Heisenberg network of five spins with a staggered mode

With Pauli matrices X, Y, Z, and no cut-off on the quanta, whose energy is the unit,
H = h + a†a + gV(a + a†), g = 0.4,
h = 0.5(Z₁ + Z₂ + Z₃ + Z₄ + Z₅) + 0.25(X₁X₂ + Y₁Y₂ + Z₁Z₂ + X₁X₄ + Y₁Y₄ + Z₁Z₄ + X₂X₃ + Y₂Y₃ + Z₂Z₃ + X₂X₅ + Y₂Y₅ + Z₂Z₅ + X₃X₄ + Y₃Y₄ + Z₃Z₄ + X₃X₅ + Y₃Y₅ + Z₃Z₅),
V = Z₁ − Z₂ + Z₃ − Z₄ + Z₅.
Enclose the lowest energy E.

Bounds are rounded outwards (lower ones down, upper ones up). Gaps come from the printed numbers.

h has the lowest level −2.589. With |A|² = A†A, dropping |a + gV|² leaves h − 0.16V² ≥ −5.761, where
V² = 5 − 2(Z₁Z₂ − Z₁Z₃ + Z₁Z₄ − Z₁Z₅ + Z₂Z₃ − Z₂Z₄ + Z₂Z₅ + Z₃Z₄ − Z₃Z₅ + Z₄Z₅).
The bound ignores the commutators
C = [h, V] = i(X₁Y₂ − Y₁X₂ + X₁Y₄ − Y₁X₄ − X₂Y₃ + Y₂X₃ − X₂Y₅ + Y₂X₅ + X₃Y₄ − Y₃X₄),
D = [V, C] = −4(X₁X₂ + Y₁Y₂ + X₁X₄ + Y₁Y₄ + X₂X₃ + Y₂Y₃ + X₂X₅ + Y₂Y₅ + X₃X₄ + Y₃Y₄),
C†C = 10 − 2(Z₁Z₂ + Z₁Z₄ − X₁X₅ − Y₁Y₅ + Z₂Z₃ + Z₂Z₅ + Z₃Z₄ − X₃X₅ − Y₃Y₅) + 4(X₁X₃ + Y₁Y₃ + X₂X₄ + Y₂Y₄) − 2(X₁X₂Y₃Y₄ + X₁Y₂Y₃X₄ + Y₁X₂X₃Y₄ + Y₁Y₂X₃X₄ + X₁X₂Y₄Y₅ − X₁Y₂Y₄X₅ − Y₁X₂X₄Y₅ + Y₁Y₂X₄X₅ + X₂X₃Y₄Y₅ − X₂Y₃X₄Y₅ − Y₂X₃Y₄X₅ + Y₂Y₃X₄X₅) + 4(X₁Y₂X₃Y₄ + Y₁X₂Y₃X₄).

Eigenstates have ⟨[H, Va]⟩ = ⟨(C − V)a − gV²⟩ = 0. Adding cg times this and its adjoint turns the square into |a + g(1 − c)V − gcC|², and leaves h − g²[(1 + c²)V² − c(1 − c)D + c²C†C]. Its lowest level, a lower bound on E for any c, is at least −5.738 at c = 0.02, −5.729 at 0.03, −5.718 at 0.05, −5.723 at 0.1 and −5.776 at 0.15 (near the best of eleven values tried, 9 ms in all). For c = 0.05 the operator is
h − 0.1604V² + 0.0076D − 0.0004C†C = −0.806 + 0.5(Z₁ + Z₂ + Z₃ + Z₄ + Z₅) + 0.2196(X₁X₂ + Y₁Y₂ + X₁X₄ + Y₁Y₄ + X₂X₃ + Y₂Y₃ + X₂X₅ + Y₂Y₅ + X₃X₄ + Y₃Y₄) + 0.5716(Z₁Z₂ + Z₁Z₄ + Z₂Z₃ + Z₂Z₅ + Z₃Z₄) − 0.0016(X₁X₃ + Y₁Y₃ + X₂X₄ + Y₂Y₄) − 0.3208(Z₁Z₃ + Z₁Z₅ + Z₂Z₄ − Z₄Z₅) − 0.0008(X₁X₅ + Y₁Y₅) + 0.2492(X₃X₅ + Y₃Y₅) − 0.0708Z₃Z₅ + 0.0008(X₁X₂Y₃Y₄ + X₁Y₂Y₃X₄ + Y₁X₂X₃Y₄ + Y₁Y₂X₃X₄ + X₁X₂Y₄Y₅ − X₁Y₂Y₄X₅ − Y₁X₂X₄Y₅ + Y₁Y₂X₄X₅ + X₂X₃Y₄Y₅ − X₂Y₃X₄Y₅ − Y₂X₃Y₄X₅ + Y₂Y₃X₄X₅) − 0.0016(X₁Y₂X₃Y₄ + Y₁X₂Y₃X₄).

The adiabatic bound works with the coordinate q = (a + a†)/2 instead. The zero-point energy of an oscillator of frequency κ gives a†a ≥ (1 − κ²)q² − (1 − κ)/2, and what is left can be minimized at each q. The lowest level of h + 0.8qV is concave in q, so it lies above its chords, and its slope is at most 4 in size. At q = −2.4, −2, …, 2.4 it is at least −10.242, −8.666, −7.1, −5.55, −4.035, −3.083, −2.589, −3.607, −5.035, −6.55, −8.1, −9.666, −11.242. With κ = 0.05 the worst piece is −1.836 − 3.915q + 0.9975q² − 0.475, at q ≈ 1.962, so E ≥ −6.153. A finer and wider grid gives −6.152 at κ = 0.05, and a coherent state at q = 2 gives E ≤ −5.665.

Ritz gives −3.536 with 1 quantum, −4.276 with 2, −5.109 with 4, −5.621 with 8 and −5.6745114 with 16. From below, E ≥ x if every 32×32 pivot Fₙ = h + n − x − (n + 1)g²VFₙ₊₁⁻¹V is positive, where a completed square shows Fₙ ≥ n/2 for large n. With that and Ritz at 34 quanta, E is in [−5.6745196, −5.6745195] (50 ms). Relative to the shift from h's level (≈ 3.09) the gaps are 2.8% (square), 1.4% (commutator) and 15% (adiabatic).

uncertified means | h | V² | D | C†C
lowest level at c = 0 | −1.97 | 23.67 | 8.46 | 18.13
at c = 0.05 | −1.92 | 23.99 | 7.36 | 18.59
Ritz state, with ⟨a†a⟩ ≈ 3.8 | −1.82 | 24.39 | 5.57 | 19.93

As g varies, with the lower bounds on the left:
g | square | commutator (c) | adiabatic (κ) | E | coherent state
0.1 | −2.708 | −2.684 (0.2) | −2.821 (0.7) | [−2.660, −2.659] | −2.606
0.2 | −3.160 | −3.094 (0.2) | −3.391 (0.3) | [−3.021, −3.020] | −2.967
0.3 | −4.157 | −4.093 (0.1) | −4.488 (0.1) | [−4.035, −4.034] | −4.016
0.4 | −5.761 | −5.718 (0.05) | −6.152 (0.05) | [−5.675, −5.674] | −5.665
0.6 | −10.630 | −10.604 (0.03) | −11.079 (0.05) | [−10.583, −10.582] | −10.580
0.8 | −17.577 | −17.561 (0.02) | −18.047 (0) | [−17.548, −17.547] | −17.546